Delsarte–Yudin bounds for 39 axes on ℝP² with the double-Gaussian potential exp(−2.5r²) − 0.5 exp(−7.5r²)

N = 39 undirected axes in ℝ³ act as classical particles. Two at an angle θ have the distance r = sin θ. The energy E sums exp(−2.5r²) − 0.5 exp(−7.5r²) over all 741 pairs, and E₀ is its minimum. Particles may coincide.

Bounds are rounded outwards (lower ones down, upper ones up). Gaps and the slack on the trial come from the printed bounds, and shares of the slack are rounded so that they add up.

Write exp(−2.5r²) − 0.5 exp(−7.5r²) as f(t), with t = cos²θ. The zonal polynomials of ℝP² are P₁ = (3t − 1)/2, P₂ = (35t² − 30t + 3)/8, P₃ = (231t³ − 315t² + 105t − 5)/16, P₄ = (6435t⁴ − 12012t³ + 6930t² − 1260t + 35)/128, P₅ = (46189t⁵ − 109395t⁴ + 90090t³ − 30030t² + 3465t − 63)/256, … By the addition theorem, each structure factor S_k = 1 + (2/39) Σ_pairs P_k(t) is a sum of squares. For h = Σ c_k P_k,
E = 760.5 c₀ − 19.5 h(1) + Σ_pairs (f − h) + 19.5 Σ_(k≥1) c_k S_k,
so E₀ ≥ 760.5 c₀ − 19.5 h(1) if h ≤ f and c₁, c₂, … ≥ 0. Numerically f = 0.220 + 0.334 P₁ + 0.0577 P₂ − 0.0464 P₃ − 0.0391 P₄ − 0.0177 P₅ − 0.00602 P₆ + … The negative P₃ term rules out h = f.

Linear programs find h, and interval arithmetic proves h ≤ f. The dual optimum (uncertified) gives a particle w partners at each contact point t, and its first negative S_k shows the least degree worth trying next.
degree | t (w) with w ≥ 0.01 | f(t) | lower bound | next S_k ≤ −0.002 (k ≤ 30) | seconds
1 | 0.316 (38) | 0.178 | 131.76 | S₂ = −13 | 0.03
2 | 0.2 (32.5), 1 (5.5) | 0.134, 0.5 | 138.608 | – | 0.03

The best of 300 descents puts the particles on 6 sites, to within r = 0.02: 3 sites holding 7 and 3 sites holding 6. Pairs of sites lie at t = 0.177 (×3), 0.201 (×6), 0.203 (×3), 0.219 (×3). Its S_k start 0.013, 0.12, 17, 0.067, 5.3, 13. Its verified energy gives 138.608 ≤ E₀ ≤ 138.793. Random positions average 163.01, so the correlation energy (the amount that the upper bound saves) is 24.22. Relative to the correlation energy, the gap is 29% at degree 1 and 0.76% at 2.

A short certificate is exactly
h = 0.195079 + 0.26825 P₁ + 0.03667 P₂,
with h ≤ f proved on 10 subintervals. It has h(1) = 0.499999 against f(1) = 0.5, so E₀ ≥ 138.607. Its slack on the trial is 0.186. From unrounded values, the S_k supply 83.9% of that, including S₁ (37.9%) and S₂ (46.0%). The table shares out the rest, assigning the trial's pairs to the nearest local minimum of f − h.
t | P₁, P₂ | f | h | pairs | share of slack
0.2 | −0.2, −0.2 | 0.134096 | 0.134095 | 633 | 16.0%
1 | 1, 1 | 0.500000 | 0.499999 | 108 | 0.1%

The same h gives E₀ ≥ 0.0975395N² − 0.2499995N for every N.
N | lower | trial's sites × occupancy | upper
37 | 124.281 | 1×7 + 5×6 | 124.388
38 | 131.347 | 2×7 + 4×6 | 131.516
39 | 138.607 | 3×7 + 3×6 | 138.793
40 | 146.063 | 4×7 + 2×6 | 146.229
41 | 153.713 | 5×7 + 1×6 | 153.817

Must particles come close? If all pairs have r ≥ r₀, h ≤ f is only needed there, and degree 30 gives E ≥ 138.698 for r₀ = 0.02 and E ≥ 139.329 for r₀ = 0.05. The last exceeds the upper bound, so every ground state has a pair with r < 0.05.